The three lowest ³P° levels of Li⁺, with all forces screened at κ = 0.015

Two electrons move in continuous space around a fixed nucleus of charge 3. In atomic units,
H = p₁²/2 + p₂²/2 − 3exp(−0.015r₁)/r₁ − 3exp(−0.015r₂)/r₂ + exp(−0.015r₁₂)/r₁₂.
The ³P° sector has L = 1, odd parity and antisymmetry in the positions of 1 and 2. Its continuum starts at E∞, the screened 1s energy of Li²⁺. Enclose its lowest levels E₁ ≤ E₂ ≤ E₃, relative to the binding energies Bₖ = E∞ − Eₖ, taking the bound on E₄ from a homotopy.

Bounds and the final ranges are rounded outwards (lower ends down, upper ends up), but Ritz values along the path to the nearest. Gaps, shortfalls and margins come from the printed numbers, unless stated otherwise.

The start. Dropping exp(−0.015r₁₂)/r₁₂ leaves H(0), two electrons in −3exp(−0.015r)/r. Counting nodes in interval arithmetic gives −4.455168192 ≤ E∞ ≤ −4.455168191. Every other orbital lies above −1.1, and twice that exceeds E∞, so below E∞ one electron stays in 1s. Screening raises a level by between 0 and 0.045:
orbital | Coulomb | screened ≥ | Coulomb + 0.045
2p | −1.12500 | −1.08057 | −1.08000
3p | −0.50000 | −0.45638 | −0.45500
4p | −0.28125 | −0.23875 | −0.23625
5p | −0.18000 | −0.13886 | −0.13500
6p | −0.12500 | −0.08547 | −0.08000
7p | −0.09184 | −0.05410 | −0.04684
8p | −0.07031 | −0.03454 | −0.02531
9p | −0.05556 | −0.02187 | −0.01056
10p | −0.04500 | −0.01352 | 0
Adding E∞, the lowest ³P° levels of H(0) are at least −5.5358 (1s2p), −4.9116 (1s3p), −4.6940 (1s4p), −4.5941 (1s5p), −4.5407 (1s6p), −4.5093 (1s7p), −4.4898 (1s8p), −4.4771 (1s9p) and −4.4687 (1s10p).

The homotopy. H(t) = H(0) + t exp(−0.015r₁₂)/r₁₂ increases with t, so a lower bound on a level holds for all later t. Each step picks a t at which level j is still under the known bound ρ on level j + 1, and bounds level j by Temple's inequality, Eⱼ ≥ ⟨H⟩ − σ²/(ρ − ⟨H⟩), for a function of 165 terms with variance σ². It starts from H(0)'s level 8, and rounds each bound down:
t | known | ⟨H(t)⟩ | σ² | new
0.43 | E₈ ≥ −4.4771 | −4.47752 | 1.57e-7 | E₇ ≥ −4.4779
0.815 | E₇ ≥ −4.4779 | −4.47867 | 5.40e-7 | E₆ ≥ −4.4794
1 | E₆ ≥ −4.4794 | −4.48691 | 1.09e-6 | E₅ ≥ −4.4871
1 | E₅ ≥ −4.4871 | −4.50908 | 3.51e-5 | E₄ ≥ −4.5107
So the index falls from 8 to 4, and that level's Ritz value at t = 1 is −4.5106.

The lowest Ritz values along the path, in the homotopy's space of 165 terms:
t | E₁ | E₂ | E₃ | E₄ | E₅
0 | −5.5357 | −4.9115 | −4.6939 | −4.5940 | −4.5406
0.25 | −5.3748 | −4.8397 | −4.6545 | −4.5699 | −4.5249
0.5 | −5.2236 | −4.7732 | −4.6183 | −4.5479 | −4.5106
0.75 | −5.0829 | −4.7122 | −4.5855 | −4.5281 | −4.4980
1 | −4.9534 | −4.6569 | −4.5560 | −4.5106 | −4.4869

Temple and Lehmann. Take the bound on E₄ as ρ = −4.5107. No level lies between E₃ and ρ, so (H − E₃)(H + 4.5107) ≥ 0. Any ψ with ⟨H⟩ < −4.5107 and variance σ² then gives E₃ ≥ ⟨H⟩ − σ²/(−4.5107 − ⟨H⟩). Temple's bound uses the third Rayleigh–Ritz function, and Lehmann's the function that maximizes the right-hand side, among
ψ = [w₂P(Ω) + w₁P(Ω − 2)] exp(−3r₁ − 0.38r₂) + w₂P(Ω − 2) exp(−4.5r₁ − 4.5r₂) − (1 ↔ 2),
where wⱼ = xⱼ + iyⱼ, and each P(n) is any polynomial of degree n in r₁, r₂, r₁₂ (absent for n < 0). The table gives the Ritz upper bound, that function's variance, the two lower bounds, and the gap from Lehmann to Ritz.
Ω | terms | Ritz | σ² | Temple | Lehmann | gap/B₃ | seconds
1 | 4 | −0.17 | 6.99 | – | – | – | 0.06
2 | 12 | −4.5417 | 0.00394 | −4.67 | −4.568 | 0.26 | 0.2
3 | 28 | −4.5516 | 0.00782 | −4.75 | −4.5571 | 0.055 | 0.3
4 | 55 | −4.5551 | 0.00466 | −4.67 | −4.5568 | 0.017 | 0.6
5 | 96 | −4.55589 | 0.00123 | −4.584 | −4.55629 | 0.0040 | 2
6 | 154 | −4.55598 | 2.41e-4 | −4.5614 | −4.55618 | 0.0020 | 3
Up to Ω = 1 the Ritz value exceeds −4.5107, so no lower bound is given. Interval arithmetic certifies −4.55618 ≤ E₃ ≤ −4.55598, and the upper bound gives the scale B₃ ≈ 0.1008.

A certificate of 10 terms:
ψ = (1 − 0.948r₂ − 0.00388r₁₂ + 0.233r₂² + 0.00156r₂r₁₂ − 0.0153r₂³ − 0.000124r₂²r₁₂) w₂ exp(−3r₁ − 0.38r₂) + (−1.64r₂ − 0.818r₁ + 0.765r₁₂) w₂ exp(−4.5r₁ − 4.5r₂) − (1 ↔ 2)
has ⟨H⟩ ≈ −4.52600 and σ² ≈ 4.76e-4. Subtracting 4.76e-4/0.0153 gives E₃ ≥ −4.5572, which is 0.012 B₃ short of the upper bound. Refitting without each term in turn, with unrounded coefficients, multiplies the shortfall by 1.7, 2.7, 1.0, 4.6, 1.0, 8.4, 1.0, 1.2, 1.1, 1.1.

Uncertified moments of three trial functions for E₃, where a cusp is the mean logarithmic slope of ψ at contact:
function | Ritz, Ω = 2 | Lehmann, Ω = 2 | Ritz, Ω = 6
⟨r₁⟩ = ⟨r₂⟩ | 8.021 | 7.883 | 5.881
⟨r₁₂⟩ | 15.55 | 15.27 | 11.28
⟨1/r₁₂⟩ | 0.07778 | 0.07220 | 0.1247
cusp in r₁ (Kato's value: −3) | −3.001 | −3.000 | −3.000

Level 2. The lower bound on E₃, rounded down, now serves as ρ = −4.557, with
ψ = [w₂P(Ω) + w₁P(Ω − 2)] exp(−3r₁ − 1.1r₂) + w₂P(Ω − 2) exp(−4.5r₁ − 4.5r₂) − (1 ↔ 2).
Ω | terms | Ritz | σ² | Temple | Lehmann | gap/B₂ | seconds
1 | 4 | −4.49 | 0.145 | – | – | – | 0.04
2 | 12 | −4.63 | 0.0618 | −5.48 | −4.83 | 0.99 | 0.2
3 | 28 | −4.652 | 0.0151 | −4.82 | −4.665 | 0.064 | 0.3
4 | 55 | −4.6563 | 0.00325 | −4.690 | −4.6579 | 0.0079 | 0.5
5 | 96 | −4.65687 | 4.74e-4 | −4.6617 | −4.65702 | 7.4e-4 | 2
6 | 154 | −4.656926 | 5.27e-5 | −4.65746 | −4.656941 | 7.4e-5 | 3
Up to Ω = 1 the Ritz value exceeds −4.557, so no lower bound is given. At Ω = 2, by the unrounded values, Lehmann gives up about 0.0053 in ⟨H⟩ to cut σ² from 0.0618 to 0.0139. So −4.656941 ≤ E₂ ≤ −4.656926, and the upper bound gives the scale B₂ ≈ 0.2018.

A certificate of 9 terms:
ψ = (1 − 0.4r₂ + 0.1r₁₂ + 0.17r₂² − 0.025r₁r₂ + 0.027r₁r₁₂ − 0.018r₁₂² − 0.063r₂³ − 0.00049r₁r₂r₁₂) w₂ exp(−3r₁ − 1.1r₂) − (1 ↔ 2)
has ⟨H⟩ ≈ −4.6498 and σ² ≈ 0.00298. Subtracting 0.00298/0.0928 gives E₂ ≥ −4.682, which is 0.12 B₂ short of the upper bound. Refitted without each term in turn, the shortfall grows by factors of 6.9, 3.1, 2.6, 2.1, 1.1, 1.2, 2.2, 9.7, 1.0.

Where the slack in E₂ is. By quadrature, each range of the larger distance holds these shares of the Ritz function's probability and variance:
max(r₁, r₂) | probability at Ω = 5 | σ² at Ω = 2 | σ² at Ω = 5
below 0.2 | < 0.1% | 11.3% | 40.3%
0.2 to 1 | 2.0% | 62.2% | 32.8%
1 to 6 | 47.3% | 22.6% | 18.5%
6 to 20 | 50.7% | 3.9% | 8.4%
above 20 | < 0.1% | < 0.1% | < 0.1%

Level 1. The lower bound on E₂, rounded down, now serves as ρ = −4.657, with
ψ = [w₂P(Ω) + w₁P(Ω − 2)] exp(−3r₁ − 1.7r₂) + w₂P(Ω − 2) exp(−4.5r₁ − 4.5r₂) − (1 ↔ 2).
Ω | terms | Ritz | σ² | Temple | Lehmann | gap/B₁ | seconds
0 | 1 | −4.78 | 0.285 | −7.1 | −7.1 | 4.7 | 0.02
1 | 4 | −4.92 | 0.0679 | −5.18 | −5.05 | 0.26 | 0.05
2 | 12 | −4.9503 | 0.0196 | −5.018 | −4.9578 | 0.015 | 0.2
3 | 28 | −4.95312 | 0.00294 | −4.9631 | −4.95393 | 0.0016 | 0.4
4 | 55 | −4.953374 | 2.61e-4 | −4.95426 | −4.953460 | 1.7e-4 | 0.7
5 | 96 | −4.953391 | 2.35e-5 | −4.953471 | −4.953403 | 2.4e-5 | 2
6 | 154 | −4.95339236 | 1.56e-6 | −4.9533977 | −4.9533936 | 2.5e-6 | 5
At Ω = 2, by the unrounded values, Lehmann gives up about 0.0039 in ⟨H⟩ to cut σ² from 0.0196 to 0.00327. So −4.9533936 ≤ E₁ ≤ −4.95339236, and the upper bound gives the scale B₁ ≈ 0.4982.

A certificate of 8 terms:
ψ = (1 + 0.44r₂ + 0.21r₁₂ − 0.12r₁r₂ + 0.13r₁r₁₂ − 0.03r₁₂² + 0.12r₂³) w₂ exp(−3r₁ − 1.7r₂) + (0.011r₁₂) w₁ exp(−3r₁ − 1.7r₂) − (1 ↔ 2)
has ⟨H⟩ ≈ −4.95255 and σ² ≈ 0.00172. Subtracting 0.00172/0.29555 gives E₁ ≥ −4.9584, which is 0.010 B₁ short of the upper bound. Refitted without each term in turn, the shortfall grows by factors of 48, 12, 5.7, 2.5, 2.5, 1.9, 19, 1.1.

What mattered for E₁. With the space at Ω = 5 restricted in one way at a time, the unrounded bounds lie this far from the unrounded Ritz value at Ω = 6, in units of B₁:
restriction | terms | Ritz above | Lehmann below
full space | 96 | 2.0e-6 | 2.0e-5
without exp(−4.5r₁ − 4.5r₂) | 76 | 8.1e-6 | 7.4e-5
no r₁₂ in P | 41 | 0.0028 | 0.054
even powers of r₁₂ in P | 60 | 1.8e-4 | 0.017
P linear in r₁₂ | 68 | 2.9e-5 | 0.0020
P quadratic in r₁₂ | 84 | 2.6e-6 | 1.0e-4
only the factor w₂ | 76 | 2.8e-6 | 2.8e-5

What the starting level buys:
start at t = 0 | steps in t | E₄ ≥ | margin over E₃'s upper bound, in B₃
E₄ ≥ −4.5941 | none | −4.5941 | too low
E₅ ≥ −4.5407 | 0.575 | −4.5429 | 0.13
E₆ ≥ −4.5093 | 0.51, 0.975 | −4.5137 | 0.42
E₇ ≥ −4.4898 | 0.465, 0.885, 1 | −4.5108 | 0.45
E₈ ≥ −4.4771 | 0.43, 0.815, 1, 1 | −4.5107 | 0.45
E₉ ≥ −4.4687 | 0.405, 0.76, 1, 1, 1 | −4.5107 | 0.45

What follows. One unit of energy is about 27.211 eV, and the approximate values come from the lower ends. The last 2 columns show how far each lower bound falls short of the best upper one, divided by that level's scale.
k | Bₖ | ≈ Bₖ in eV | H(0) | Lehmann
1 | 0.49822416 to 0.49822541 | 13.6 | 1.2 | 2.5e-6
2 | 0.201757 to 0.201773 | 5.49 | 1.3 | 7.4e-5
3 | 0.10081 to 0.10102 | 2.74 | 1.4 | 0.0020
The fourth ³P° level is bound by at most 0.056.